Weighted clusters for the spin-1/2 Heisenberg model on the pendant-spin triangular lattice, J = (1, 1)

Spins 1/2 sit on the infinite triangular lattice with one extra site hanging from every site. Its 2D cell has two sites (A, B), and A(1,0) is A shifted by (1,0) cells. Each cell's four bonds form two symmetry classes:
class 1, J₁ = 1: A–A(1,0), A–A(0,1), A–A(1,−1) (making a connected net)
class 2, J₂ = 1: A–B (to the pendant sites, making dimers)
H = Σ J Sᵢ·Sⱼ counts each bond once, with ħ = 1. Bound the ground-state energy per site, e.

Bounds are rounded outwards (lower ones down, upper ones up). Unless stated otherwise, gaps and percentages come from the printed numbers.

Let c₁, c₂ be the means of ⟨S·S⟩ over each class. Then e = 1.5 c₁ + 0.5 c₂. Adding angular momenta shows 3c₁ + c₂ ≥ −3/2 on a four-arm star (A, B, A(1,0), A(−1,0), A(0,1)). Multiplying by 0.5 gives e ≥ −0.7500.

Any state bounds e from above. These repeat a unit along the given cell vectors, perhaps with commuting or disjoint gates on top, so that interval arithmetic can evaluate them on the infinite lattice.
optimized unit | repeated by | e ≤
six unentangled spins | (1,1) (1,−2) | −0.3125 + 10⁻⁶
six spins with 12 commuting gates exp(−iθSᶻSᶻ), one a bond, in local axes | (1,1) (1,−2) | −0.4310
one 16-site cluster | (3,−2) (1,2) | −0.4425
one 12-site cluster joined by two 4-site gates | (3,−3) (1,1) | −0.4501

For Anderson's cluster bound, spread one cell's total couplings, 3 for c₁ and 1 for c₂, over the matching terms in a cluster, to make an operator W. Averaged over its symmetry copies, ⟨W⟩ = 2e in the ground state, so e ≥ λ/2 for its lowest eigenvalue λ. The weights can be tuned, and other terms added with weights that cancel over equivalent places, since neither changes that average. These are six of 44 clusters tried with tuned weights, each the best trade-off of bound and simplicity in its size range, except V, picked as a weaker contrast:
I, a class-1 bond with three of its ten neighbours: A, A(1,0), B, A(0,1), A(1,−1)
II, A with its seven neighbours: A, B, A(1,0), A(−1,0), A(0,1), A(0,−1), A(1,−1), A(−1,1)
III, A with its seven neighbours and one further site: A, A(−1,0), A(0,−1), A(−1,1), A(1,0), A(0,1), A(1,−1), B, B(−1,0)
IV, a class-1 bond with its ten neighbours and one further site: A, A(1,0), A(0,1), A(1,−1), A(0,−1), A(−1,1), A(−1,0), A(1,1), A(2,−1), A(2,0), B, B(1,0), B(−1,0)
V, A with six of its seven neighbours and six further sites: A, A(1,0), A(−1,0), A(0,1), A(0,−1), A(1,−1), A(−1,1), B(1,0), B(−1,0), B(0,1), B(0,−1), B(1,−1), B(−1,1)
VI, a class-1 bond with its ten neighbours and four further sites: A, A(1,0), A(0,1), A(1,−1), B, B(1,0), A(−1,0), A(2,0), B(0,1), B(1,−1), A(0,−1), A(1,1), A(−1,1), A(2,−1), B(−1,0), B(2,0)

The table has certified lower bounds on e, with the number of free weights in brackets. The gap is from a row's best bound to the best trial state's energy, relative to that energy's magnitude, 0.4501.
cluster | sites | bonds by class | equal weights | tuned weights | added pair terms | added four-site terms | gap | seconds
I | 5 | 5+1 | −0.7180 | −0.5748 (2) | −0.5741 (3) | −0.5581 (4) | 24% | <0.1
II | 8 | 12+1 | −0.7254 | −0.5187 (1) | none free | none free | 15% | 0.2
III | 9 | 12+2 | −0.6549 | −0.5149 (7) | −0.5098 (16) | −0.5056 (118) | 12% | 1
IV | 13 | 19+3 | −0.6319 | −0.5090 (12) | −0.4974 (38) | not run | 11% | 7
V | 13 | 12+6 | −0.5523 | −0.5480 (1) | −0.5463 (2) | −0.5306 (10) | 18% | 2
VI | 16 | 19+6 | −0.5481 | −0.5014 (7) | −0.4937 (28) | not run | 9.7% | 31
On VI, tuned weights close 48% of the gap from −0.5481 and added pair terms 7.9%. The 9 sites of III beat the 13 of V by 0.025.

Number the sites of VI from 1 to 16. Each row's terms share its weight evenly.
for | terms | equal weight | mean in a ground state of that W | tuned weight
c₁ | 1–2 | 3/19 | −0.164 | 0.4
c₁ | 1–3, 1–4, 2–3, 2–4 | 12/19 | −0.066 | 1.05
c₁ | 1–7, 2–8 | 6/19 | −0.038 | 0.38
c₁ | 1–11, 1–13, 2–12, 2–14 | 12/19 | −0.112 | 0.69
c₁ | 3–12, 3–13, 4–11, 4–14 | 12/19 | −0.299 | 0.3
c₁ | 7–11, 7–13, 8–12, 8–14 | 12/19 | −0.320 | 0.18
c₂ | 1–5, 2–6 | 1/3 | −0.621 | 0.8
c₂ | 3–9, 4–10 | 1/3 | −0.524 | 0.14
c₂ | 7–15, 8–16 | 1/3 | −0.519 | 0.06
Equal weights let c₁ be −0.320 on 7–11 but −0.038 on the equivalent 1–7. Tuning gives these two terms the weights 0.045 and 0.19, and both means become −0.143 in a mixture of the tuned W's lowest states. For total Sᶻ = 0, 1, 2, 3, 4, W's lowest levels are −1.0028, −1.0028, −0.9999, −0.9609, −0.9146, and no other sector goes below the least of them. With these rounded weights, interval Cholesky factorization proves W ≥ −1.0028, so e ≥ −0.5014.

That optimum still tells apart operators that the lattice makes equivalent. Added terms equalize the sets (a), (b) and (c) in turn, each the best of up to four tried, using six of the 21 further free weights.
set | added terms | mean just before its turn | weight
(a) | S·S on 1–8, 2–7 | −0.013 | 0.021
(a) | S·S on 3–11, 3–14, 4–12, 4–13 | −0.042 | 0.025
(a) | S·S on 11–14, 12–13 | −0.221 | −0.046
(b) | S·S on 1–12, 1–14, 2–11, 2–13 | 0.112 | −0.16
(b) | S·S on 3–4 | 0.143 | 0.049
(b) | S·S on 3–7, 3–8, 4–7, 4–8 | 0.138 | 0.038
(b) | S·S on 11–13, 12–14 | 0.188 | 0.073
(c) | S·S on 7–12, 7–14, 8–11, 8–13 | −0.063 | 0.025
(c) | S·S on 11–12, 13–14 | −0.353 | −0.025
The nine earlier weights are now 0.407, 1.015, 0.422, 0.797, 0.129, 0.23, 0.879, 0.039, 0.082. With this rounding, W ≥ −0.9914, so e ≥ −0.4957, a gain of 0.0057. With unrounded weights, the three steps bring 38.1%, 22.5% and 39.4% of the gain. The table's −0.4937 comes from a separate certificate, with all 28 free weights tuned to seven decimals.

The best lower bound is the table's entry for VI with added pair terms, whose certificate isn't printed. So −0.4937 ≤ e ≤ −0.4501, which is 0.1376 to 0.1812 below the unentangled state's −0.3125. Diagonalizing 18 sites with periods (3,0) (0,3) gives an uncertified −0.4839.
uncertified mean | optimum of cluster VI | best trial state | difference × coefficient in e
c₁ | −0.1373 | −0.1095 | 0.0417
c₂ | −0.5755 | −0.5718 | 0.0019
The last column adds up to 0.0436, which is cluster VI's gap.

Retuning cluster IV, without added terms, at other values of J₂ gives these bounds, beside its uncertified means:
J₂ | e ≥ | c₁ | c₂
0.25 | −0.3354 | −0.20 | −0.29
0.5 | −0.3809 | −0.18 | −0.42
0.75 | −0.4402 | −0.16 | −0.52
1.25 | −0.5841 | −0.13 | −0.62
1.5 | −0.6636 | −0.12 | −0.65
2 | −0.8308 | −0.10 | −0.68
Used as a trial state at another J₂, the original ground state has energy e + (0.5 c₂)(J₂ − 1), which can't be below that row's bound. Since e ≤ −0.4501, J₂ = 0.25 gives c₂ ≤ (−0.3354 + 0.4501)/(−0.375) ≤ −0.305.